Testing the harmonic approximation for a Morse-like well

A particle on the line has H = −d²/dx² + V with V = 4e^(−4x) − 16e^(−x) (ħ²/2m = 1). E₀ is its lowest energy. Let C be the estimate of E₀ from the harmonic approximation at the minimum of V. Prove or refute the claim E₀ ≥ C.

Bounds are rounded outwards (lower ones down, upper ones up), and in the proof C is rounded towards E₀. Gaps and percentages come from the rounded numbers as printed.

Put y = e^(−x) > 0, so that y′ = −y and V = 4y⁴ − 16y.

V has its least value −12 at y = 1, where its second derivative in x is 48. So C = −12 + √24 = 2√6 − 12 > −7.11.

Take ψ = φ = y⁴ e^(−5y), so that ψ′/φ = 5y − 4. Averaging over the normalized φ², ⟨yⁿ⁺¹⟩/⟨yⁿ⟩ = (n + 8)/10, so ⟨y⟩ = 4/5, ⟨y²⟩ = 18/25 and ⟨y⁴⟩ = 99/125. Then
  kinetic = ⟨25y² − 40y + 16⟩ = 18 − 32 + 16 = 2
  potential = ⟨4y⁴ − 16y⟩ = 396/125 − 64/5 = −1204/125
and E₀ ≤ 2 − 1204/125 = −954/125 < −7.63. That is less than C, so the claim is false.

A valid lower bound. For real W(x), integrating ‖ψ′ + Wψ‖² by parts gives H = A†A + U, with A = d/dx + W and U = V + W′ − W². As A†A ≥ 0, E₀ ≥ inf U, and a number lies under U if the difference can be written with no negative term. With W = by² + a, U = (4 − b²)y⁴ − (2ab + 2b)y² − 16y − a², and inf U is largest near a = 1.40 and b = −2.00. For W = 3/2 − 2y²,
  W′ = 4y² and W² = 4y⁴ − 6y² + 9/4
  U = 10y² − 16y − 9/4
  U + 26/3 = 10y² − 16y + 77/12 = 10(y − 4/5)² + 1/60 ≥ 0
so E₀ ≥ −26/3 > −8.67.

So −8.67 ≤ E₀ ≤ −7.63, a gap of 24% of the zero-point energy (4.33). Numerically (uncertified) E₀ ≈ −7.674. On the same scale the lower bound misses it by 23%, and the upper by 1.0%. C ≈ −7.101 lies above the numerical E₀ by 13% of that scale.